Linear H₄³⁺ along a magnetic field of 4.7e9 T

Nuclei of charges 1, 1, 1 and 1 are fixed on the z axis at −0.105, −0.035, 0.035 and 0.105, at distances r₁, r₂, r₃ and r₄ from the electron. In atomic units the nonrelativistic electron has H = ½(p + A)² − 10000 − 1/r₁ − 1/r₂ − 1/r₃ − 1/r₄, with A = 10000(−y, x, 0), so B = 20000, and the lowest Landau level is at 0. In the 3D continuum, enclose E, the lowest level with L_z = −2.

Bounds, including those on constants and percentages, are rounded outwards (lower ones down, upper ones up), as are the least and greatest depths. Gaps and percentages come from the printed numbers.

A share 0.0077 of p²/2 holds the united charge's level n = 3 at −(8/9)/0.0077, and lowers the Landau level by 30000(1 − √0.9923) ≈ 116, so E ≥ −232.

The Landau level n costs 20000n. Let Vₙ(z) be the attraction's element between levels 0 and n. A unit charge at the origin has V₀ = 100·[(3 − 4ζ² + 4ζ⁴)g + 6ζ − 4ζ³]/8, with ζ = 100·|z| and g = √π exp(ζ²) erfc ζ. That peaks at (3/8)√(10000π) ≤ 66.5, where (Vₙ/V₀)² = 1/12, 3/128 and 5/512 for n = 1, 2, 3, and falls as 1/|z| − 0.00015/|z|³. On n ≥ 1, a computed matrix norm gives 1/r ≤ 0.53n√B, so the attraction uses at most 4·0.53/√20000 ≤ 0.015 of those levels' cost. Completing the square on them puts E between the lowest levels of the 1D wells V₀ (of all the nuclei) and
  W = V₀ + Y/0.985,  Y = Σ Vₙχₙ over all n ≥ 1.
Freezing z gives χₙ = Vₙ/(20000n), and Schur's test allows the smoothed χₙ = (20000n + ½p_z²)⁻¹Vₙ. The table's Y is summed from unrounded Vₙ.
z | axial attraction | V₀ | V₁ | V₂ | frozen Y | smoothed Y
0 | 76.2 | 70.2 | 2.86 | 0.32 | 4.1e-4 | 4.8e-4
0.035 | ∞ | 101 | 19.7 | 10 | 0.023 | 0.019
0.07 | 72.4 | 66.5 | 2.80 | 0.32 | 3.9e-4 | 4.6e-4
0.105 | ∞ | 92.2 | 19.5 | 10 | 0.023 | 0.019
0.11 | 225 | 86.4 | 15.9 | 7.4 | 0.014 | 0.013
0.115 | 124 | 76.8 | 10.6 | 3.9 | 0.0061 | 0.0062
0.125 | 71.7 | 60.0 | 4.39 | 0.97 | 9.9e-4 | 0.0012
0.145 | 43.6 | 41.5 | 1.07 | 0.096 | 5.7e-5 | 6.5e-5
0.205 | 23.3 | 23.1 | 0.108 | 0.0018 | 5.8e-7 | 6.0e-7
0.505 | 8.12 | 8.11 | 0.00311 | 3.2e-6 | 4.8e-10 | 4.8e-10

The nodes of u″ = −q²u, q² = 2(depth + ε), count the levels below ε. Take ε = −66 with the frozen W's greatest depth in each step, and ε = −50.7 with V₀'s least. Start from u′(0) = 0, by symmetry, and carry q and u′/u unrounded.
z | greatest | q | final u′/u | least | q | final u′/u
0 to 0.019 | 81 | 5.48 | −0.572 | 70.2 | 6.24 | −0.744
0.019 to 0.029 | 95.7 | 7.71 | −1.17 | 80.8 | 7.76 | −1.36
0.029 to 0.042 | 102 | 8.49 | −2.15 | 93.3 | 9.23 | −2.52
0.042 to 0.05 | 93.5 | 7.42 | −2.63 | 80.5 | 7.72 | −3.05
0.05 to 0.08 | 80.7 | 5.42 | −3.83 | 66.3 | 5.59 | −4.41
0.08 to 0.09 | 75.8 | 4.43 | −4.18 | 68 | 5.88 | −4.97
0.09 to 0.11 | 92.3 | 7.25 | −5.73 | 75.6 | 7.06 | −6.64
0.11 to 0.12 | 86.5 | 6.40 | −6.51 | 67.6 | 5.81 | −7.48
0.12 to 0.14 | 67.8 | 1.90 | −7.57 | 44.8 | 3.44i | −8.51
0.14 to 0.19 | 45 | 6.48i | −8.73 | 25.7 | 7.07i | −10.3
Beyond 0.19 the depths 25.9 and 0 add a node if u′/u < −8.96 and −10.1. With 0 and 1 nodes in z > 0, −66 ≤ E ≤ −50.7.

With fine steps, and χ₁ to χ_N smoothed and used in the trial f(z)(|0⟩ + Σχₙ|n⟩):
N | lower | upper | gap/binding | seconds
0 | −57.8889 | −57.8815 | 0.013% | 0.9
1 | −57.8887 | −57.8852 | 0.0060% | 0.9
3 | −57.8886 | −57.8856 | 0.0052% | 0.9
10 | −57.8886 | −57.8857 | 0.0050% | 0.8
Relative gaps use the electron's binding energy at the best upper bound, 57.8857, or about 1580 eV. The adiabatic approximation, which keeps V₀ alone, has its level between −57.8843 and −57.8815. So the fine steps account for a gap of at most 0.0049%, and that approximation misses between 0.0024% and 0.013% of the binding. The binding energy is overstated 4.0 times by the shared kinetic energy.

The adiabatic state has ⟨V₀⟩ ≈ 69.9 and √⟨z²⟩ ≈ 0.104 (uncertified), and rms distance from the axis √(6/20000) ≈ 0.0173.

At spacing R the nuclei repel with (13/3)/R:
R | E from | to | total from | to
0.0175 | −78.436 | −78.431 | 169.183 | 169.189
0.035 | −71.030 | −71.026 | 52.779 | 52.784
0.0525 | −63.943 | −63.939 | 18.596 | 18.601
0.07 | −57.889 | −57.885 | 4.015 | 4.020
0.105 | −48.605 | −48.601 | −7.336 | −7.331
0.14 | −42.002 | −41.999 | −11.050 | −11.046
0.28 | −28.054 | −28.051 | −12.578 | −12.574
These points don't bracket a minimum. A lone H with L_z = −2 has its lowest level between −11.476 and −11.474, so at R = 0.28 the ion lies at least 1.09 below that and distant bare nuclei. The loss of a single nucleus isn't tested.